Periodic minorants for the fluxonium potential 0.125φ² − 6 cos φ

A Josephson junction shunted by an inductor, at zero flux, has H = 4n² + V in units of its charging energy, with V = 0.125φ² − 6 cos φ. Here n = −i d/dφ, and φ runs over the whole line. Bound the two lowest levels, E₀ and E₁.

Bounds, including those on π² and E₁ − E₀, are rounded outwards (lower ones down, upper ones up). Gaps come from the printed numbers.

Replacing the cosine by −6 leaves an oscillator of frequency √2, so E₀ ≥ −5.30 and E₁ ≥ −3.88. To do better, take a whole number M, put z = cos(φ/M), and keep the first J of the positive terms in φ² = M²[2(1 − z) + (1/3)(1 − z)² + (4/45)(1 − z)³ + …], for |φ| ≤ πM. Neumann cuts at ±πM only lower the levels, so in each parity the lesser of the inner level and the least V outside is a lower bound. With M = 4, V > 13.6 outside, as π² > 9.8, and J = 1 gives V ≥ −48z⁴ + 48z² − 4z − 2 inside. The inner problem's lowest even and odd states ψ have the sign of a factor G, so μₜ = ∫zᵗGψ dφ are moments of a positive measure (Handy and Bessis). Write (H − E)Gh(z) = GR, with primes for d/dz. Then ∫GRψ dφ = 0 is their recursion.
For E₀, with G = 1 and μ₀ = 1:
  R = (0.25z² − 0.25)h″ + 0.25zh′ + (−48z⁴ + 48z² − 4z − 2 − E)h
  −48μₜ₊₄ + 48μₜ₊₂ − 4μₜ₊₁ + [0.25(t² − 8) − E]μₜ − 0.25t(t − 1)μₜ₋₂ = 0
  μ₄ = (−2 − E − 4μ₁ + 48μ₂)/48
  μ₅ = (−7μ₁ − 4Eμ₁ − 16μ₂ + 192μ₃)/192
  μ₆ = (−5 − 2E − 8μ₁ + 94μ₂ − 2Eμ₂ − 8μ₃)/96
At E = −3.2,
  h = z⁶ − 2z⁵ + z⁴ + 0.2z³ − 0.1z² − 0.15z + 0.0721
  h′ = 6z⁵ − 10z⁴ + 4z³ + 0.6z² − 0.2z − 0.15
  h″ = 30z⁴ − 40z³ + 12z² + 1.2z − 0.2
  R = −48z¹⁰ + 96z⁹ − 109.6z⁷ + 71z⁶ − 2.1z⁵ − 11.3608z⁴ + 3.89z³ + 0.8408z² − 0.8059z + 0.13652
R is positive for −1 < z < 1. As h > 0 too, the local energy E + R/h exceeds E, and E₀ > −3.2 (Barta).
For E₁, with G = sin(φ/8) and μ₀ = 1:
  R = (0.25z² − 0.25)h″ + (0.5z + 0.25)h′ + (−48z⁴ + 48z² − 4z − 1.9375 − E)h
  −48μₜ₊₄ + 48μₜ₊₂ − 4μₜ₊₁ + [0.0625(4t² + 4t − 31) − E]μₜ + 0.25tμₜ₋₁ − 0.25t(t − 1)μₜ₋₂ = 0
  μ₄ = (−31 − 16E − 64μ₁ + 768μ₂)/768
  μ₅ = (4 − 23μ₁ − 16Eμ₁ − 64μ₂ + 768μ₃)/768
  μ₆ = (−39 − 16E − 56μ₁ + 761μ₂ − 16Eμ₂ − 64μ₃)/768
At E = 0.8,
  h = z⁸ − 0.6z⁷ − 1.5z⁶ + 0.8z⁵ + 1.1z⁴ − 0.43z³ − 0.42z² + 0.088z + 0.0833
  h′ = 8z⁷ − 4.2z⁶ − 9z⁵ + 4z⁴ + 4.4z³ − 1.29z² − 0.84z + 0.088
  h″ = 56z⁶ − 25.2z⁵ − 45z⁴ + 16z³ + 13.2z² − 2.58z − 0.84
  R = −48z¹² + 28.8z¹¹ + 120z¹⁰ − 71.2z⁹ − 107.1375z⁸ + 60.2825z⁷ + 43.06625z⁶ − 21.404z⁵ − 7.69965z⁴ + 2.891125z³ + 0.54365z² − 0.0951z + 0.00396625
R is positive for −1 < z < 1, with minimum 7.2×10⁻⁴ at z ≈ 0.0637. Also h > 0, so E₁ > 0.8.

The table has the best bounds found for other M and J too, each with an exactly checked h. Diagonalization guides the choice of M, E and the highest moment, and the times leave out the lower orders run first. The gap is from E₀'s lower bound to its best upper bound, which is given below, relative to E₁ − E₀ ≈ 4.64.

M | J | highest moment in either parity | E₀ ≥ | E₁ ≥ | gap | seconds
4 | 1 | 32 | −2.72516 | 1.06 | 2.1×10⁻⁴ | 0.8
4 | 2 | 32 | −2.724217 | 1.67 | 7.4×10⁻⁶ | 0.8
5 | 1 | 32 | −2.72481 | 1.36 | 1.4×10⁻⁴ | 0.8
5 | 3 | 40 | −2.72418344 | 1.888 | 1.5×10⁻⁷ | 2
6 | 4 | 40 | −2.72418293 | 1.9126 | 4.1×10⁻⁸ | 2
7 | 7 | 48 | −2.724182771 | 1.9145656 | 6.9×10⁻⁹ | 5

For M = 5 and J = 3 the potential is (−6912z⁵ + 8620z³ + 135z² − 2820z + 545)/72. Moments up to z⁸, z¹², z¹⁶, z²⁰, z²⁴, z³² and z⁴⁰ give E₀ ≥ −4.1, −3.05, −2.776, −2.7295, −2.72460, −2.7241847 and −2.72418344.

From above, a Gaussian of variance v, and φ times it, have the energies
  1/v + 0.125v − 6 exp(−0.5v)
  3/v + 0.375v − 6(1 − v) exp(−0.5v)

oscillator states of each parity | v | E₀ ≤ | E₁ ≤
1 | 0.6 | −2.703 | 3.45
4 | 0.8 | −2.72397 | 3.17
12 | 0.8 | −2.724182736 | 1.9179
45 | 1 | −2.724182739 | 1.9145697

So the best bounds put the transition energy E₁ − E₀ in [4.63874833, 4.63875248].